Is the ground state in a magnetic field rotationally symmetric?

A particle in the plane has H = −∇² − BL + B²r²/4 + v, with L its angular momentum, B = 6 and v = r/2 + 2/r. Let E(m) be its lowest energy with L = m. Without a field the ground state has m = 0. Prove or refute that it still has.

Bounds are rounded outwards (lower ones down, upper ones up). Differences and percentages come from the rounded numbers as printed.

For ψ = rᵐe^(imθ)f(r) with m ≥ 0, f is a radial function in 2m + 2 dimensions with V = v + B²r²/4 − mB, and E(−m) = E(m) + 2mB.

For m = 5, V = 9r² + r/2 − 30 + 2/r. The state f = e^(−a²r²/2) has ⟨rⁿ⁺²⟩/⟨rⁿ⟩ = (n + 12)/(2a²) and ⟨r⟩ = 693√π/(512a), and kinetic energy 6a². So ⟨H⟩ = 6a² + 54/a² + 693√π/(1024a) − 30 + 63√π·a/128, which has a minimum near a = 1.72, and a = 5/3 gives E(5) ≤ 50/3 + 486/25 + 2079√π/5120 − 30 + 105√π/128 < 8.29.

For m = 0, V = 9r² + r/2 + 2/r. For real W(r), integrating ‖ψ′ + Wψ‖² by parts gives H = A†A + U, with A = d/dr + W and U = V + div W − W², where div W = W′ + W/r (it is enough to treat ψ that vanish near r = 0). As A†A ≥ 0, E(0) ≥ inf U, and a number lies under U if the difference can be written with no negative term. With W = ar, U = (9 − a²)r² + r/2 + 2a + 2/r, and inf U is largest near a = 2.39. For W = 2r,
  div W = 4 and W² = 4r²
  U = 5r² + r/2 + 4 + 2/r
  r(U − 47/5) = 5r³ + r²/2 − 27r/5 + 2 = (r − 3/5)²(5r + 2) + (9/2)(r − 8/15)² ≥ 0
so E(0) ≥ 47/5 = 9.4.

So the claim is false. Uncertified, the levels for m = 0 to 5 are 11.392, 9.355, 8.753, 8.467, 8.303 and 8.201. The proved E(0) − E(5) ≥ 9.4 − 8.29 = 1.11 is 35% of the numerical difference.